The second electron miniband of a GaAs/AlGaAs superlattice with eight layers in 26.4 nm

At zero in-plane momentum, an electron's envelope u(z) has H = −(d/dz) p (d/dz) + V, with p = (38.1/m) meV nm² for a relative mass m. These model layers repeat without end:

layer | material | d (nm) | V (meV) | m
1 | Al0.4Ga0.6As | 2 | 330 | 0.1
2 | GaAs | 7 | 0 | 0.067
3 | Al0.4Ga0.6As | 0.8 | 330 | 0.1
4 | GaAs | 5 | 0 | 0.067
5 | Al0.4Ga0.6As | 0.8 | 330 | 0.1
6 | GaAs | 5 | 0 | 0.067
7 | Al0.4Ga0.6As | 0.8 | 330 | 0.1
8 | GaAs | 5 | 0 | 0.067

Enclose miniband 2 for all Bloch vectors, in meV.

All bounds are rounded outwards (lower ones down, upper ones up). Widths, gaps and percentages come from the printed bounds.

A free (Neumann) cut lets u jump, so it can only lower the levels. A hard (Dirichlet) one forces u = 0, and can only raise them. Neither leaves any dependence on the Bloch vector. Cutting all eight interfaces leaves boxes with levels V + p(jπ/d)², from j = 0 if free and j = 1 if hard. Here p ≈ 381.0, 568.7, 381.0, 568.7, 381.0, 568.7, 381.0, 568.7 and pπ²/d² ≈ 940.1, 114.5, 5875, 224.5, 5875, 224.5, 5875, 224.5. Rounded outwards, the free levels start 0, 0, 0 and the hard ones 115, 225, 225.

Cutting through the middles of layers 1, 3, 5 and 7 leaves four wells.

between layers | lowest free levels ≥ | lowest hard levels ≤
1 and 3 | 34.3, 166.2 | 73.8, 298.0
3 and 5 | 38.3, 249.3 | 149.3
5 and 7 | 38.3, 249.3 | 149.3
7 and 1 | 50.6 | 124.6, 507.8

Sorted, these put miniband 2 in [38.3, 124.6] and miniband 3 above 38.3, which doesn't separate them.

Each level is certified by a count. A layer's solution with end values u and w gives ⟨H − E⟩ = a(u² + w²) − 2buw, where q = √(|E − V|/p), a = pq cot qd and b = pq/sin qd (hyperbolic if E < V). Adding these forms gives an exact Schur complement, a cyclic matrix in which neighbouring interfaces couple by −b (the last by +b if u is antiperiodic). So the levels below E number Σ ⌊qd/π⌋, over layers with E > V, plus that matrix's negative pivots (Wittrick–Williams).

By Floquet theory the bottom of miniband 2 is the second antiperiodic level. At E = 50.7, with p and q unrounded in the later columns:

layer | E − V | q | qd | a | b
1 | −279.3 | 0.8562 | 1.712 | 348.17 | 121.68
2 | 50.7 | 0.2986 | 2.090 | −97.07 | 195.59
3 | −279.3 | 0.8562 | 0.685 | 548.50 | 440.95
4 | 50.7 | 0.2986 | 1.493 | 13.24 | 170.31
5 | −279.3 | 0.8562 | 0.685 | 548.50 | 440.95
6 | 50.7 | 0.2986 | 1.493 | 13.24 | 170.31
7 | −279.3 | 0.8562 | 0.685 | 548.50 | 440.95
8 | 50.7 | 0.2986 | 1.493 | 13.24 | 170.31

From the interface before layer 1, the diagonal is 361.41, 251.10, 451.43, 561.74, 561.74, 561.74, 561.74, 561.74 and the corner entry 170.31. These rounded entries have pivots 361, 210, 269, −160, 743, 300, 465, 1.6, of the same signs as the exact ones, so the count is 0 + 1 = 1 and the bottom is above 50.7.

The top of miniband 2 is the second periodic level. At E = 57.7:

layer | E − V | q | qd | a | b
1 | −272.3 | 0.8454 | 1.691 | 344.77 | 122.95
2 | 57.7 | 0.3185 | 2.230 | −140.29 | 229.11
3 | −272.3 | 0.8454 | 0.676 | 546.74 | 441.79
4 | 57.7 | 0.3185 | 1.593 | −3.97 | 181.18
5 | −272.3 | 0.8454 | 0.676 | 546.74 | 441.79
6 | 57.7 | 0.3185 | 1.593 | −3.97 | 181.18
7 | −272.3 | 0.8454 | 0.676 | 546.74 | 441.79
8 | 57.7 | 0.3185 | 1.593 | −3.97 | 181.18

From the interface before layer 1, the diagonal is 340.80, 204.48, 406.45, 542.77, 542.77, 542.77, 542.77, 542.77 and the corner entry −181.18. These rounded entries have pivots 341, 160, 78.6, −1939, 560, 194, 374, −1.5, of the same signs as the exact ones, so the count is 0 + 2 = 2 and the top is below 57.7.

Bisecting on the same count gives the levels for each choice of cut:

cut at | bottom ≥ | top ≤ | excess over the last row's width | time
every interface | 0 | 225 | 3185% | –
every barrier | 38.3 | 124.6 | 1160% | 0.5 s
middle of layer 1 only | 50.67 | 57.68 | 2.3% | 0.1 s on average
middle of layer 2 only | 48.6 | 73.9 | 269% | –
middle of layer 3 only | 41.9 | 65.6 | 246% | –
middle of layer 4 only | 43.0 | 58.0 | 119% | –
middle of layer 5 only | 44.9 | 64.5 | 186% | –
middle of layer 6 only | 48.2 | 76.3 | 310% | –
middle of layer 7 only | 50.6 | 70.9 | 196% | –
middle of layer 8 only | 48.2 | 63.1 | 118% | –
no cut | 50.78 | 57.63 | – | 91 ms

The free cut in layer 3 loses about 8.9 at the bottom. Adding γu² just after it and subtracting γu² just before it changes nothing in the uncut crystal, but makes the bound 49.97 at γ = −320, 50.78 at γ = −650 and 50.62 at γ = −1300 meV nm. These γ are chosen from the uncut crystal's edge state, as about half, once and twice its p(du/dz)/u ≈ −645 there.

With no cut, the bottom is also at most 50.79 and the top at least 57.62, so the width lies in [6.83, 6.85]. Miniband 1 ends in [40.72, 40.73], so the gap below lies in [10.05, 10.07]. Miniband 3 starts in [77.39, 77.40], so the gap above lies in [19.76, 19.78].